Three lower bounds compared for a linear rotor in an axial field

(a) A linear rotor has H = L² + V with V = 4 cos θ + 9 cos²θ − (1/2) cos³θ, in units of its rotational constant. E₀ is its lowest energy with L_z = 1. Bound E₀ by a solvable potential, by a factorization and by Temple's inequality.
(b) As in (a), with V = 4 cos θ + 9 cos²θ − cos³θ.

Bounds are rounded outwards (lower ones down, upper ones up), and energy variances are rounded up. Gaps, percentages and ratios of misses come from the rounded numbers as printed.

(a) Writing ψ = f(θ) sin θ e^(iϕ) turns H into −∇² + V on f, where ∇²f = f″ + 3f′ cot θ, with weight sin³θ, and V gains the constant 2. With c = cos θ ∈ [−1, 1] and the constant 2 included, V = −c³/2 + 9c² + 4c + 2.

Without V, level n is n(n + 3). Since
  V − 3/2 = −c³/2 + 9c² + 4c + 1/2 = 8(c + 1/4)² + c²(1 − c/2) ≥ 0
min–max gives E₀ ≥ 3/2.

For real W(θ), integrating ‖f′ + Wf‖² by parts gives H = A†A + U, with A = d/dθ + W and U = V + div W − W², where div W = W′ + 3W cot θ. As A†A ≥ 0, E₀ ≥ inf U, and a number lies under U if the difference can be written with no negative term. With W = (bc + a) sin θ, U = b²c⁴ + (2ab − 1/2)c³ + (a² − b² + 5b + 9)c² + (−2ab + 4a + 4)c − a² − b + 2, and inf U is largest near a = −0.593 and b = −1.49. For W = (−37c/25 − 59/100) sin θ,
  div W = −37c²/5 − 59c/25 + 37/25 and W² = −1369c⁴/625 − 2183c³/1250 + 18423c²/10000 + 2183c/1250 + 3481/10000
  U = 1369c⁴/625 + 779c³/625 − 2423c²/10000 − 133c/1250 + 31319/10000
  U − 6199/2000 = (c + 1/2)²[(1369/625)(c − 295/1369)² + 23864/855625] + 49c²/2000 ≥ 0
so E₀ ≥ 6199/2000 > 3.099.

Let E₁ be the next level in this sector. Without V, level n is n(n + 3). Since
  V − 3/2 = −c³/2 + 9c² + 4c + 1/2 = 8(c + 1/4)² + c²(1 − c/2) ≥ 0
min–max gives E₁ ≥ 4 + 3/2 = 11/2. If E₁ ≥ ρ, then (H − E₀)(H − ρ) ≥ 0, so a state of mean energy η < ρ and variance σ² gives Temple's bounds η − σ²/(ρ − η) ≤ E₀ ≤ η.

For f = 1 − c/2 − c²/2, (H − 3)f = c⁵/4 − 17c⁴/4 − 7c³ + 5c²/2 + 5c/2. Averaging over the normalized measure, ⟨cⁿ⁺²⟩/⟨cⁿ⟩ = (n + 1)/(n + 5) and odd moments vanish, so ⟨c²⟩ = 1/5, ⟨c⁴⟩ = 3/35, ⟨c⁶⟩ = 1/21, ⟨c⁸⟩ = 1/33 and ⟨c¹⁰⟩ = 3/143. Then
  ‖f‖² = ⟨c⁴/4 + c³/2 − 3c²/4 − c + 1⟩ = 3/140 − 3/20 + 1 = 61/70
  (f, (H − 3)f) = ⟨−c⁷/8 + 2c⁶ + 47c⁵/8 − 2c⁴ − 19c³/2 + 5c²/4 + 5c/2⟩ = 2/21 − 6/35 + 1/4 = 73/420
  ‖(H − 3)f‖² = ⟨c¹⁰/16 − 17c⁹/8 + 233c⁸/16 + 243c⁷/4 + 29c⁶ − 225c⁵/4 − 115c⁴/4 + 25c³/2 + 25c²/4⟩ = 3/2288 + 233/528 + 29/21 − 69/28 + 5/4 = 697/1144
so η = 3 + (73/420)/(61/70) = 1171/366 and σ² = (697/1144)/(61/70) − (73/366)² < 0.66. Thus E₀ ≥ 1171/366 − 0.66/(11/2 − 1171/366) > 2.912.

So 3.099 ≤ E₀ ≤ 3.200, a gap of 2.8% of the height above the bottom of the well (3.61). Numerically (uncertified) E₀ ≈ 3.1697. On the same scale the lower bounds 1.500, 3.099 and 2.912 miss it by 46%, 2.0% and 7.1%, and the upper by 0.84%. Here the factorization comes 0.2577/0.0707 ≈ 3.6 times closer than Temple's inequality.

(b) With c = cos θ ∈ [−1, 1] and the constant 2 included, V = −c³ + 9c² + 4c + 2.

Without V, level n is n(n + 3). Since
  V − 3/2 = −c³ + 9c² + 4c + 1/2 = 8(c + 1/4)² + c²(1 − c) ≥ 0
min–max gives E₀ ≥ 3/2.

With W = (bc + a) sin θ, U = b²c⁴ + (2ab − 1)c³ + (a² − b² + 5b + 9)c² + (−2ab + 4a + 4)c − a² − b + 2, and inf U is largest near a = −0.583 and b = −1.51. For W = (−3c/2 − 7/12) sin θ,
  div W = −15c²/2 − 7c/3 + 3/2 and W² = −9c⁴/4 − 7c³/4 + 275c²/144 + 7c/4 + 49/144
  U = 9c⁴/4 + 3c³/4 − 59c²/144 − c/12 + 455/144
  U − 8095/2592 = (9/4)(c² + c/6 − 1/8)² + (13/144)(c + 3/52)² + 161/134784 ≥ 0
so E₀ ≥ 8095/2592 > 3.123.

Without V, level n is n(n + 3). Since
  V − 3/2 = −c³ + 9c² + 4c + 1/2 = 8(c + 1/4)² + c²(1 − c) ≥ 0
min–max gives E₁ ≥ 4 + 3/2 = 11/2.

For f = 1 − c/2 − c²/2, (H − 3)f = c⁵/2 − 4c⁴ − 15c³/2 + 5c²/2 + 5c/2. Averaging over the normalized measure, ⟨cⁿ⁺²⟩/⟨cⁿ⟩ = (n + 1)/(n + 5) and odd moments vanish, so ⟨c²⟩ = 1/5, ⟨c⁴⟩ = 3/35, ⟨c⁶⟩ = 1/21, ⟨c⁸⟩ = 1/33 and ⟨c¹⁰⟩ = 3/143. Then
  ‖f‖² = ⟨c⁴/4 + c³/2 − 3c²/4 − c + 1⟩ = 3/140 − 3/20 + 1 = 61/70
  (f, (H − 3)f) = ⟨−c⁷/4 + 7c⁶/4 + 25c⁵/4 − 3c⁴/2 − 10c³ + 5c²/4 + 5c/2⟩ = 1/12 − 9/70 + 1/4 = 43/210
  ‖(H − 3)f‖² = ⟨c¹⁰/4 − 4c⁹ + 17c⁸/2 + 125c⁷/2 + 155c⁶/4 − 115c⁵/2 − 125c⁴/4 + 25c³/2 + 25c²/4⟩ = 3/572 + 17/66 + 155/84 − 75/28 + 5/4 = 53/78
so η = 3 + (43/210)/(61/70) = 592/183 and σ² = (53/78)/(61/70) − (43/183)² < 0.725. Thus E₀ ≥ 592/183 − 0.725/(11/2 − 592/183) > 2.914.

So 3.123 ≤ E₀ ≤ 3.235, a gap of 3.1% of the height above the bottom of the well (3.63). Numerically (uncertified) E₀ ≈ 3.1999. On the same scale the lower bounds 1.500, 3.123 and 2.914 miss it by 47%, 2.1% and 7.9%, and the upper by 0.97%. Here the factorization comes 0.2859/0.0769 ≈ 3.7 times closer than Temple's inequality.